What does it cost to align the spins of Ti¹³⁺?

Ti¹³⁺ (fluorine-like titanium) has 9 electrons and a fixed nucleus, with H = Σᵢ(−½∇ᵢ² − 22/rᵢ) + W (continuum, nonrelativistic, atomic units), where W sums 1/rᵢⱼ over 36 pairs. Bound the lowest energy E(S) at total spin S = 1/2, 3/2, 5/2, 7/2 and 9/2, and compare it with the ground state's, E₀.

Bounds, including those on the percentage cost of full polarization, are rounded outwards (lower ones down, upper ones up). Gaps and percentages come from the printed numbers.

The Hartree–Fock determinant 1s² 2s² 2p⁵ ²P° gives E₀ ≤ −761.8. A multiplet of spin S or more has a component with 9/2 + S electrons up and 9/2 − S down, which fill levels separately. Without W, shell n holds n² of each at −242/n²:

S | up, by shell | down, by shell | Σ 1/(2n²) | E(S) ≥
1/2 | 1 + 4 | 1 + 3 | 15/8 | −907.5
3/2 | 1 + 4 + 1 | 1 + 2 | 65/36 | −873.9
5/2 | 1 + 4 + 2 | 1 + 1 | 125/72 | −840.3
7/2 | 1 + 4 + 3 | 1 | 5/3 | −806.7
9/2 | 1 + 4 + 4 | 0 | 11/9 | −591.6

This already excludes S = 9/2 for the ground state. Smearing the 9 electrons to Gaussians of width s lowers their repulsion, and their difference from a screening charge (charges q shaped like exp(−r²/a²)) has a positive Coulomb energy. Dropping that square gives Onsager's inequality W ≥ Σᵢu(rᵢ) − D, with u(r) = maxₛ[Σq erf(r/√(a² + s²))/r − 1/(√(2π)s)] and D = ΣΣqq′/√(π(a² + a′²)). That leaves independent electrons, whose lowest levels we add up. In −½∇² − 22/r + u with no condition on the spin, (q, a) = (1.6, 0.069), (3.61, 0.19), (3.77, 0.35) gives D ≤ 148.25 and, per electron, the lower bounds 1s² −200.75, 2s² −35.74, 2p⁵ −33.15, so E₀ ≥ −638.73 − 148.25 ≥ −787.0.

Refitting the screening for each S, and taking a determinant of that spin, brackets each excitation energy:

S | determinant | E(S) ≤ | E(S) ≥ | E(S) − E₀
1/2 | 1s² 2s² 2p⁵ | −761.8 | −787.0 | 0 to 25.2
3/2 | 1s² 2s² 2p⁴ 3s | −743.6 | −766.8 | 0 to 43.4
5/2 | 1s² 2s² 2p³ 3s 3p | −723.8 | −744.8 | 17.0 to 63.2
7/2 | 1s² 2s 2p³ 3s 3p² | −701.0 | −719.6 | 42.2 to 86.0
9/2 | 1s 2s 2p³ 3s 3p³ | −511.2 | −522.3 | 239.5 to 275.8

Here are the certificates for four of these rows. For S = 3/2, (q, a) = (1.76, 0.072), (4.61, 0.22), (2.56, 0.52) and D ≤ 133.55 (the unrounded sum of self-energies near 17.2, 38.5, 5.03 and cross terms near 39.6, 9.68, 23.6). For S = 5/2, (q, a) = (1.82, 0.073), (4.2, 0.23), (2.91, 0.62) and D ≤ 120.33 (the unrounded sum of self-energies near 18.1, 30.6, 5.45 and cross terms near 35.7, 9.57, 20.9). For S = 7/2, (q, a) = (1.84, 0.075), (3.45, 0.22), (3.64, 0.65) and D ≤ 110.75 (the unrounded sum of self-energies near 18.0, 21.6, 8.13 and cross terms near 30.8, 11.6, 20.6). For S = 9/2, (q, a) = (1.27, 0.1), (3.33, 0.24), (4.36, 0.67) and D ≤ 86.79 (the unrounded sum of self-energies near 6.43, 18.4, 11.3 and cross terms near 18.4, 9.22, 23.0). Lower bounds on the filled levels:

subshell | S = 3/2 | S = 5/2 | S = 7/2 | S = 9/2
1s | 1↑ 1↓ −203.25 | 1↑ 1↓ −205.69 | 1↑ 1↓ −207.51 | 1↑ −215.20
2s | 1↑ 1↓ −37.07 | 1↑ 1↓ −38.36 | 1↑ −39.40 | 1↑ −41.54
2p | 3↑ 1↓ −34.67 | 3↑ −36.16 | 3↑ −37.33 | 3↑ −40.02
3s | 1↑ −13.91 | 1↑ −14.28 | 1↑ −14.60 | 1↑ −15.12
3p | empty | 1↑ −13.54 | 2↑ −13.88 | 3↑ −14.50

So E(3/2) ≥ −633.23 − 133.55 ≥ −766.8, E(5/2) ≥ −624.40 − 120.33 ≥ −744.8, E(7/2) ≥ −608.77 − 110.75 ≥ −719.6 and E(9/2) ≥ −435.42 − 86.79 ≥ −522.3. As −744.8 > −761.8, every ground state of Ti¹³⁺ has S ≤ 3/2. S = 3/2 is not excluded: its determinant is 18.2 above the best one, but its gap is 23.2. Between neighbouring rows the bounds prove E(5/2) < E(7/2) and E(7/2) < E(9/2).

Each gap, split by evaluating the steps in the determinant, against its exchange energy X (uncertified):

S | gap | smearing loss | dropped square | the rest | X | gap/X
1/2 | 25.2 | 12.0 | 12.8 | 0.4 | 30.6 | 0.82
3/2 | 23.2 | 11.1 | 11.7 | 0.4 | 29.0 | 0.80
5/2 | 21.0 | 10.0 | 10.6 | 0.4 | 28.0 | 0.75
7/2 | 18.6 | 8.8 | 9.4 | 0.4 | 27.7 | 0.67
9/2 | 11.1 | 4.3 | 6.5 | 0.3 | 23.2 | 0.48

From S = 1/2 to 9/2 the antiparallel pairs, which no Fermi hole keeps apart, go from 20 to 0, and the smearing loss from 39% to 19% of X. Full polarization costs between 31.4% and 35.1% of the total binding energy.